Dicke model of 20 qubits with a direct dipole coupling

N = 20 qubits with Pauli matrices X, Y, Z couple to an untruncated mode through q = a + a† and y = ΣXᵢ/√N. In units of a's quantum,
H = a†a + ΣZᵢ + 0.3qy − 0.25y².
Enclose the ground energy E over all spin sectors, and ⟨q²⟩.

Bounds and percentage ranges are rounded outwards (lower ends down, upper ends up), and product states' energies are rounded up. Gaps and percentage errors come from the printed numbers.

With |A|² = A†A, a†a = |a − a†|²/4 + q²/4 − 1/2, so the commuting coordinates x = (q, y) have the potential xᵀKx/4, with K = [1, 0.6; 0.6, −1]. The qubits' splitting is Δ = 2. If their total spin were an oscillator (Holstein–Primakoff), the squared frequencies would be the eigenvalues of diag(1, 2)(K + diag(0, 2)), so z² − 3z + 1.28 = 0 and z ≈ 0.515, 2.48. The unrounded roots estimate E as (Σ√z − 3)/2 − 20 ≈ −20.35297. A product state with ⟨X⟩ = 0, and each mode in its best Gaussian state, gives E ≤ −20.25000. Ritz's method on 1701 permutation-symmetric states about it gives E ≤ −20.34444, a gain of C ≈ 0.0944.

From below, subtract |A|²/4 for one operator A on each mode and each qubit, as if the ground state were a Gaussian in x.
For a: A = (a − a†) + 0.933q + 0.256y. Its commutator leaves (0.933 − 1)/2 = −0.0335.
For a qubit: A = −icY + 1.441(X − y/√20) + (0.359q + 1.005y)/√20. Its own X has the weight 1.441 + (1.005 − 1.441)/20 = 1.4192, so c = 2/1.4192 ≈ 1.4092446 makes the commutator supply Z. In the sum over the group, Σ(X − y/√N)² = N − y² and its cross terms cancel, so the group costs 20(c² + 1.441²)/4 ≤ 20.31226.
Let W's rows be the linear forms in x that end each A. What is left of K is
K + diag(0, 1.441²) − WᵀW = [0.00063, 0.000357; 0.000357, 0.00092].
That is positive semidefinite, with the nonzero pivots 6.3e-4, 7.2e-4, so E ≥ −0.0335 − 20.31226 = −20.34576.

With more digits, and with parts of W left out:
restriction | lower bound | gap/C | time
no x in the mode's A (adiabatic) | −20.790 | 4.7 | 10 ms
W diagonal | −20.711 | 3.9 | 10 ms
no q in the qubits' A | −20.423 | 0.83 | 10 ms
no y in the mode's A | −20.382 | 0.40 | 10 ms
no restriction | −20.34530 | 0.0091 | 10 ms
The oscillator estimate is too low by 8.1% to 9.1% of C.

Re-optimized squares give H + 0.05q² ≥ −20.28971 and H − 0.01q² ≥ −20.35735. Subtracting E ≤ −20.34444 and dividing shows 1.0946 ≤ ⟨q²⟩ ≤ 1.291 in the ground state, where a's vacuum has 1.

With one thing changed, and C taken afresh in each row:
change | product state's ⟨X⟩ | its energy | oscillator estimate | E | gap/C
mode–qubit couplings × 0.25 | 0 | −20.25000 | −20.29621 | [−20.29224, −20.29209] | 0.0036
× 0.5 | 0 | −20.25000 | −20.30646 | [−20.30195, −20.30172] | 0.0044
× 0.75 | 0 | −20.25000 | −20.32464 | [−20.31905, −20.31863] | 0.0061
× 1.5 | 0 | −20.2500 | −20.4713 | [−20.4456, −20.4395] | 0.032
× 2 | 0.547 | −20.568 | unstable | [−20.904, −20.766] | 0.70
each N × 4 | 0 | −80.25000 | −80.35297 | [−80.35093, −80.35063] | 0.0030
each N × 20 | 0 | −400.250000 | −400.352967 | [−400.352556, −400.352487] | 6.7e-4